CH₃⁸⁺ as a T: a lower bound from the local energy, built term by term

An electron moves around these fixed nuclei, with positions (x, y, z) in bohr:
  1: charge 6 at (−0.001, 0, 0)
  2: charge 1 at (0.239, 0, 0)
  3: charge 1 at (−0.001, 0.24, 0)
  4: charge 1 at (−0.001, −0.24, 0)
E is the ground-state energy. In atomic units, without the constant repulsion between the nuclei, H = −∇²/2 + V, where V is the sum over the nuclei of −(charge)/(distance from the nucleus). Write Δ for ∇².
A variational calculation with many Gaussians gives E ≈ −29.153 (computed). The task is to prove a lower bound without a basis set.

Terms that are alike share a coefficient, and are written as sums:
  Σ is over all the nuclei
  Σ_A is over nucleus 1
  Σ_B is over nucleus 2
  Σ_C is over nuclei 3 and 4
  Σ_K is over the pair (1, 2), 0.24 apart
  Σ_L is over the pairs (1, 3) and (1, 4), 0.24 apart
  Σ_M is over the pairs (2, 3) and (2, 4), 0.34 apart
  Σ_T is over the triples (1, 2, 3) and (1, 2, 4)
Inside a sum, a, b and d are the electron's distances from the first, second and third nucleus. So |∇a| = 1 and Δa = 2/a, and c = ∇a·∇b is the cosine of the angle between the directions to the two nuclei. Also r² = x² + y² + z².

The local energy of φ = exp(−S) is
  W = Hφ/φ = V + ΔS/2 − |∇S|²/2.
For any state ψ, integration by parts gives ⟨ψ|H − W|ψ⟩ = ∫|∇ψ − ψ∇φ/φ|²/2 ≥ 0, so E ≥ inf W (Barta's inequality). Here S must be finite inside the region. It may have cusps, but no kink across a surface, which would add a delta function to W. W is concave in the coefficients of S, so optimizing them is a convex problem with one constraint for each configuration, and only a few constraints are active. Adding a multiple of f to S changes W at the rate Δf/2 − ∇S·∇f. It can raise the best bound by at most its coefficient times the sum of these rates, weighted by the active constraints' Lagrange multipliers. Limits are for ε → 0⁺. Where W diverges, the constraint is that its leading coefficient is not negative, and the rates are those of that coefficient. The rates use the printed coefficients. Multipliers and optimized values are only computed. The multipliers add up to 1, apart from those where W diverges, and negligible ones are left out. “Proved” means that W ≥ the bound was verified for all configurations by interval arithmetic on boxes, with 1/r as a coordinate far away, and with each pole bounded through its coefficient. Proved bounds are rounded down, and the gaps and their percentages come from the bounds and E as printed.

Start with S = α Σ_A(a) + β Σ_B(a) + γ Σ_C(a), a product of orbitals on all the nuclei. W's poles at the nuclei must not be negative, so α ≥ 6, β ≥ 1 and γ ≥ 1. But far away all the ∇a are parallel, so |∇S|² tends to at least 81, and the best bound is only −81/2. S needs each cusp only near its own nucleus.

Each new term comes from a scan of simple ones, with additive constants sized from the variational calculation. Every candidate in turn is added, with all the coefficients roughly optimized, and one is picked by how close its bound comes to the computed E, with a penalty for a long formula. The other candidates shown are sampled afterwards, favouring those that gain, but leaving out any that beat it or nearly tie. Pairs of the candidates shown are tried too, though some may be skipped. A pair is kept only if it looks clearly better than those tried that include the term picked and have no tiny coefficient. The search also tries dropping a term that it added earlier. These tries are reported only when they are adopted.

Round 1. About 310 candidates are tried for a term δf, including these:
  f = x/(0.01 + r²)², Δf = 24r²x/(0.01 + r²)⁴ − 20x/(0.01 + r²)³.
  f = ln(10 Σ_A(exp(−5a)) + Σ_B(exp(−5a)) + Σ_C(exp(−5a))).
  f = Σ_A(ln(0.1 + a²)), Δf = Σ_A(6/(0.1 + a²) − 4a²/(0.1 + a²)²).
  f = Σ_T(ln(a + b + d)).
  f = Σ_C(ln(0.5 + a)), Δf = Σ_C(2/(a(0.5 + a)) − 1/(0.5 + a)²).
  f = ln(Σ(exp(−6a))), for which, with m for the sum, ∇m = Σ((−6 exp(−6a))∇a), Δm = Σ((36 − 12/a) exp(−6a)) and Δf = Δm/m − |∇m|²/m².
  f = Σ_L(a/(a + b)), Δf = Σ_L(2/(a(a + b)) − 2(2 + c)/(a + b)² − 2a/(b(a + b)²) + 4a(1 + c)/(a + b)³).
With all the coefficients optimized again:
  f | best δ | bound
  x/(0.01 + r²)² | no gain (meaning under about 1% of what is left to gain)
  ln(10 Σ_A(exp(−5a)) + Σ_B(exp(−5a)) + Σ_C(exp(−5a))) | −0.69 | −29.7
  Σ_A(ln(0.1 + a²)) | no gain
  Σ_T(ln(a + b + d)) | 0.26 | −37.8
  Σ_C(ln(0.5 + a)) | 1.5 | −34.3
  ln(Σ(exp(−6a))) | −0.21 | −30.2
  Σ_L(a/(a + b)) | no gain
Keep ln(10 Σ_A(exp(−5a)) + Σ_B(exp(−5a)) + Σ_C(exp(−5a))), so that S = α Σ_A(a) + β Σ_B(a) + γ Σ_C(a) + δ ln(10 Σ_A(exp(−5a)) + Σ_B(exp(−5a)) + Σ_C(exp(−5a))).
With δ = −0.7, γ = 0.3, β = 0.27 and α = 2.81, E ≥ −29.7 is proved, which leaves a gap of 0.55 to the computed E.
At the optimum, the active constraints are:
  (1) (−0.113, 0, 0), 0.11 from nucleus 1: multiplier 0.52
  (2) (0.203, 0.143, 0.007), 0.15 from nucleus 2: multiplier 0.48

Round 2. About 280 candidates are tried for a term ηf, including these:
  f = Σ_A(1/(0.01 + a²)), Δf = Σ_A(8a²/(0.01 + a²)³ − 6/(0.01 + a²)²).
  f = Σ_K(b/(0.5 + a)), Δf = Σ_K(2/(b(0.5 + a)) − 2b/(a(0.5 + a)²) − 2c/(0.5 + a)² + 2b/(0.5 + a)³).
  f = Σ_A(1/(0.1 + a²)), Δf = Σ_A(8a²/(0.1 + a²)³ − 6/(0.1 + a²)²).
  f = ln(Σ_A(exp(−6a)) + Σ_B(exp(−6a)) + 0.03 Σ_C(exp(−6a))).
  f = ln(Σ(a)), for which, with m for the sum, ∇m = Σ((1)∇a), Δm = Σ(2/a) and Δf = Δm/m − |∇m|²/m².
  f = Σ_M(ab/(a + b)), Δf = Σ_M(2a/(b(a + b)) + 2b/(a(a + b)) + 2c/(a + b) − 2a(2 + c)/(a + b)² − 2b(2 + c)/(a + b)² + 4ab(1 + c)/(a + b)³).
With all the coefficients optimized again:
  f | rates at (1), (2) | weighted sum | best η | bound
  Σ_A(1/(0.01 + a²)) | 1400, 700 | 1100 | 0.000070 | −29.65
  Σ_K(b/(0.5 + a)) | −9.5, 5.9 | −2.1 | −0.15 | −29.45
  Σ_A(1/(0.1 + a²)) | −84, 65 | −12 | −0.0014 | −29.68
  ln(Σ_A(exp(−6a)) + Σ_B(exp(−6a)) + 0.03 Σ_C(exp(−6a))) | −6.2, −5.5 | −5.9 | −0.039 | −29.55
  ln(Σ(a)) | −3.7, −3.6 | −3.7 | −0.11 | −29.34
  Σ_M(ab/(a + b)) | −1.8, 1.1 | −0.41 | −0.031 | −29.69
Keep ln(Σ(a)), so that S = α Σ_A(a) + β Σ_B(a) + γ Σ_C(a) + δ ln(10 Σ_A(exp(−5a)) + Σ_B(exp(−5a)) + Σ_C(exp(−5a))) + η ln(Σ(a)).
With η = −0.11, δ = −0.69, γ = 0.37, β = 0.397 and α = 2.992, E ≥ −29.352 is proved, which leaves a gap of 0.20.
At the optimum, the active constraints are:
  (1) (0.12, 0.14, 0), 0.16 from nucleus 3: multiplier 0.51
  (2) (−0.22, 0.19, 0), 0.22 from nucleus 3: multiplier 0.44
  (3) (−0.03, 0, 0), 0.029 from nucleus 1: multiplier 0.05
  (4) (ε − 0.001, 0, 0), on nucleus 1: εW → α − 4.59δ + 1.39η − 6 (to three digits), multiplier 0.49

Round 3. About 270 candidates are tried for a term ζf, including these:
  f = Σ_K((a − b)³), Δf = Σ_K(−6a²/b + 30a + 6b²/a − 30b − 12ac + 12bc).
  f = Σ_T(abd/(a + b + d)³).
  f = Σ_T(ln(a² + b² + d²)).
  f = ln(Σ_A(exp(−3a)) + 0.2 Σ_B(exp(−3a)) + Σ_C(exp(−3a))).
  f = Σ_C(√(0.01 + a²)), Δf = Σ_C(3/√(0.01 + a²) − a²/((0.01 + a²)√(0.01 + a²))).
With all the coefficients optimized again:
  f | rates at (1), (2), (3), (4) | weighted sum | best ζ | bound
  Σ_K((a − b)³) | 0.0066, 0.097, 5.3, 0.17 | 0.39 | 0.22 | −29.265
  Σ_T(abd/(a + b + d)³) | −1.59, −0.215, 14.2, 1.04 | 0.31 | no gain
  Σ_T(ln(a² + b² + d²)) | 49, −45, 35, 0 | 6.9 | 0.0024 | −29.334
  ln(Σ_A(exp(−3a)) + 0.2 Σ_B(exp(−3a)) + Σ_C(exp(−3a))) | −3.0, 7.9, −41, −1.4 | −0.79 | −0.034 | −29.328
  Σ_C(√(0.01 + a²)) | 3.2, −3.8, 6.8, 0 | 0.3 | 0.098 | −29.329
Keep Σ_K((a − b)³), so that S = α Σ_A(a) + β Σ_B(a) + γ Σ_C(a) + δ ln(10 Σ_A(exp(−5a)) + Σ_B(exp(−5a)) + Σ_C(exp(−5a))) + η ln(Σ(a)) + ζ Σ_K((a − b)³).
With ζ = 0.22, η = −0.09, δ = −0.67, γ = 0.38, β = 0.379 and α = 3.016, E ≥ −29.271 is proved, which leaves a gap of 0.12.
At the optimum, the active constraints are:
  (1) (−0.19, 0.21, 0), 0.19 from nucleus 3: multiplier 0.5
  (2) (0.125, 0.137, 0), 0.16 from nucleus 3: multiplier 0.33
  (3) (0.01, 0, 0.06), 0.061 from nucleus 1: multiplier 0.16
  (4) (0.3, 0, 0), 0.061 from nucleus 2: multiplier 0.01
  (5) (ε − 0.001, 0, 0), on nucleus 1: εW → α − 4.59δ + 1.39η + 0.173ζ − 6 (to three digits), multiplier 0.25

Round 4. About 270 candidates are tried for a term κf, including these:
  f = z²/(0.1 + r²)², Δf = 2/(0.1 + r²)² − 28z²/(0.1 + r²)³ + 24r²z²/(0.1 + r²)⁴.
  f = x²/(0.1 + r²), Δf = 2/(0.1 + r²) − 14x²/(0.1 + r²)² + 8r²x²/(0.1 + r²)³.
  f = x²y²/(0.01 + r²)², Δf = 2x²/(0.01 + r²)² + 2y²/(0.01 + r²)² − 44x²y²/(0.01 + r²)³ + 24r²x²y²/(0.01 + r²)⁴.
  f = Σ_L((a − b)²), Δf = Σ_L(12 − 4a/b − 4b/a − 4c).
  f = Σ_T(ln(a² + b² + d²)).
With all the coefficients optimized again:
  f | rates at (1), (2), (3), (4), (5) | weighted sum | best κ | bound
  z²/(0.1 + r²)² | 31, 55, −14, 28, 0 | 32 | 0.00060 | −29.253
  x²/(0.1 + r²) | −6.6, −3.2, 9.4, −19, 0 | −3.0 | −0.0026 | −29.260
  x²y²/(0.01 + r²)² | −17, −29, 0.53, 9, 0 | −18 | −0.0022 | −29.234
  Σ_L((a − b)²) | −0.13, 0.74, −2.8, 1.1, −0.96 | −0.50 | −0.020 | −29.261
  Σ_T(ln(a² + b² + d²)) | −45, 48, 81, −36, 0 | 5.9 | 0.0032 | −29.250
Keep x²y²/(0.01 + r²)², so that S = α Σ_A(a) + β Σ_B(a) + γ Σ_C(a) + δ ln(10 Σ_A(exp(−5a)) + Σ_B(exp(−5a)) + Σ_C(exp(−5a))) + η ln(Σ(a)) + ζ Σ_K((a − b)³) + κx²y²/(0.01 + r²)².
With κ = −0.0022, ζ = 0.19, η = −0.096, δ = −0.67, γ = 0.382, β = 0.38 and α = 3.03, E ≥ −29.237 is proved, which leaves a gap of 0.084.
At the optimum, the active constraints are:
  (1) (−0.07, 0.2, 0.16), 0.18 from nucleus 3: multiplier 0.68
  (2) (0.1, 0.15, 0), 0.14 from nucleus 3: multiplier 0.17
  (3) (0.084, 0, 0.04), 0.094 from nucleus 1: multiplier 0.15
  (4) (ε − 0.001, 0, 0), on nucleus 1: εW → α − 4.59δ + 1.39η + 0.173ζ − 6 (to three digits), multiplier 1.3

Round 5. About 270 candidates are tried for a term νf, including these:
  f = Σ_A(ln(0.05 + a²)), Δf = Σ_A(6/(0.05 + a²) − 4a²/(0.05 + a²)²).
  f = Σ_M((a − b)³), Δf = Σ_M(−6a²/b + 30a + 6b²/a − 30b − 12ac + 12bc).
  f = ln(Σ_A(exp(−3a)) + 0.2 Σ_B(exp(−3a)) + Σ_C(exp(−3a))).
  f = Σ_M(ln(0.01 + (a − b)²)), Δf = Σ_M(4(a − b)/(a(0.01 + (a − b)²)) − 4(a − b)/(b(0.01 + (a − b)²)) + 4(1 − c)/(0.01 + (a − b)²) + 8(a − b)²(c − 1)/(0.01 + (a − b)²)²).
  f = Σ_T(1/(a + b + d)).
  f = Σ_C(√(0.01 + a²)).
With all the coefficients optimized again:
  f | rates at (1), (2), (3), (4) | weighted sum | best ν | bound
  Σ_A(ln(0.05 + a²)) | −15, 0.51, 28, 0 | −5.9 | −0.00092 | −29.232
  Σ_M((a − b)³) | −0.27, 1.0, −1.0, 0 | −0.16 | no gain
  ln(Σ_A(exp(−3a)) + 0.2 Σ_B(exp(−3a)) + Σ_C(exp(−3a))) | 4.6, −5.3, −8.0, −1.4 | −0.79 | −0.0075 | −29.230
  Σ_M(ln(0.01 + (a − b)²)) | −44, −14, −170, 0 | −58 | −0.000060 | −29.233
  Σ_T(1/(a + b + d)) | 30, −20, −110, −8.7 | −11 | −0.0014 | −29.228
  Σ_C(√(0.01 + a²)) | −1.68, 4.65, 3.82, 0 | 0.22 | 0.083 | −29.220
Keep Σ_C(√(0.01 + a²)), so that S = α Σ_A(a) + β Σ_B(a) + γ Σ_C(a) + δ ln(10 Σ_A(exp(−5a)) + Σ_B(exp(−5a)) + Σ_C(exp(−5a))) + η ln(Σ(a)) + ζ Σ_K((a − b)³) + κx²y²/(0.01 + r²)² + ν Σ_C(√(0.01 + a²)).
With ν = 0.09, κ = −0.002, ζ = 0.2, η = −0.09, δ = −0.682, γ = 0.298, β = 0.3716 and α = 2.965, E ≥ −29.222 is proved, which leaves a gap of 0.069.

In all, S = 2.965 Σ_A(a) + 0.3716 Σ_B(a) + 0.298 Σ_C(a) − 0.682 ln(10 Σ_A(exp(−5a)) + Σ_B(exp(−5a)) + Σ_C(exp(−5a))) − 0.09 ln(Σ(a)) + 0.2 Σ_K((a − b)³) − 0.002x²y²/(0.01 + r²)² + 0.09 Σ_C(√(0.01 + a²))
gives E ≥ −29.222. The gap is 0.24% of the binding energy, −E.